A Delsarte–Yudin test of an eigenspace embedding of the Gewirtz graph with all antipodes as a ground state of 1/(r² + 2) on S¹⁹

N = 112 classical particles lie on the unit sphere in ℝ²⁰, and r is the chord between two. The energy E sums 1/(r² + 2) over all 6216 pairs, and E₀ is its minimum. The candidate is the vertices of the Gewirtz graph, which is distance-regular with intersection array {10, 9; 1, 2}, projected on the eigenspace −4 of its adjacency matrix and normalized, together with their negatives.

Bounds are rounded outwards (lower ones down, upper ones up). Unlike other decimals, differences from a bound (also as percentages) use its printed value.

A vertex has 10, 45 others at graph distances 1, 2. The eigenvalue equation for the inner products t_i at distance i reads 10t₁ = −4, 1 + 9t₂ = −4t₁, so they are −2/5, 1/15. Their squares sum to 14/5 over all vertices, which confirms the dimension 56/(14/5) = 20. The negatives repeat each count with the opposite sign.

With t = x·y = 1 − r²/2, a pair has f(t) = 1/(4 − 2t). The zonal polynomials of S¹⁹ are P₁ = t, P₂ = (20t² − 1)/19, P₃ = (22t³ − 3t)/19, P₄ = (176t⁴ − 44t² + 1)/133, … Decimals are calculated from unrounded values, and then rounded.
t | partners n | f | P₂ | P₃ | P₄
−1 | 1 | 1/6 | 1 | −1 | 1
−2/5 | 10 | 5/24 | 11/95 | −26/2375 | −137/11875
−1/15 | 45 | 15/62 | −41/855 | 653/64125 | 5843/961875
1/15 | 45 | 15/58 | −41/855 | −653/64125 | 5843/961875
2/5 | 10 | 5/16 | 11/95 | 26/2375 | −137/11875
So E/N = ½ Σ n f = 200657/14384. The candidate's structure factors S_k = 1 + Σ n P_k are S₁ = 0, S₂ = 0, S₃ = 0, S₄ = 49504/21375, so it's a 3-design. Any configuration's S_k are sums of squares, and for h = Σ c_k P_k,
2E/N = 112c₀ − h(1) + Σ n (f − h) + Σ_(k≥1) c_k S_k.
A bound needs h ≤ f and c₁, c₂, … ≥ 0.

In an ideal 3-design, the 111 partners would have Σt = −1, Σt² = 23/5, Σt³ = −1. Gauss quadrature puts them at the roots of 455t² + 95t − 18, that is at −0.329, 0.1202, with weights 31.93, 79.07. Let h touch f nearby. The divided differences of f at −1/3, −1/3, 1/7, 1/7 are
order 0: 3/14, 3/14, 7/26, 7/26
order 1: 9/98, 3/26, 49/338
order 2: 9/182, 21/338
order 3: 9/338
Newton's products expand as
t + 1/3 = 1/3 + P₁
(t + 1/3)² = 29/180 + (2/3) P₁ + (19/20) P₂
(t + 1/3)²(t − 1/7) = 13/1260 + (211/1386) P₁ + (209/420) P₂ + (19/22) P₃
So h = 645/2548 + (46951/364364) P₁ + (285/4732) P₂ + (171/7436) P₃. The slack f − h = (9/338)(t + 1/3)²(t − 1/7)²/(2 − t) is nonnegative on [−1, 1). Hence E₀/N ≥ (112c₀ − h(1))/2 = (112 × 645/2548 − 7705/16562)/2, and
13.94321 ≤ E₀/N ≤ 13.95002.

These bounds differ by 0.00681, which is 6.5% of the 0.105 saved over random positions. Of the slack, 37.9% comes from t = −1, 1.1% from t = −2/5, 13.3% from t = −1/15, 4.2% from t = 1/15 and 43.5% from t = 2/5. The candidate is not a ground state: numerical descent reaches a verified E/N ≤ 13.94414, which is below the candidate's E/N by 0.00587, or 86% of the gap. So 13.94321 ≤ E₀/N ≤ 13.94414.

Lower degrees give 13.81 (degree 1, contacts at −0.009) and 13.909 (degree 2, contacts at −1, 0.033).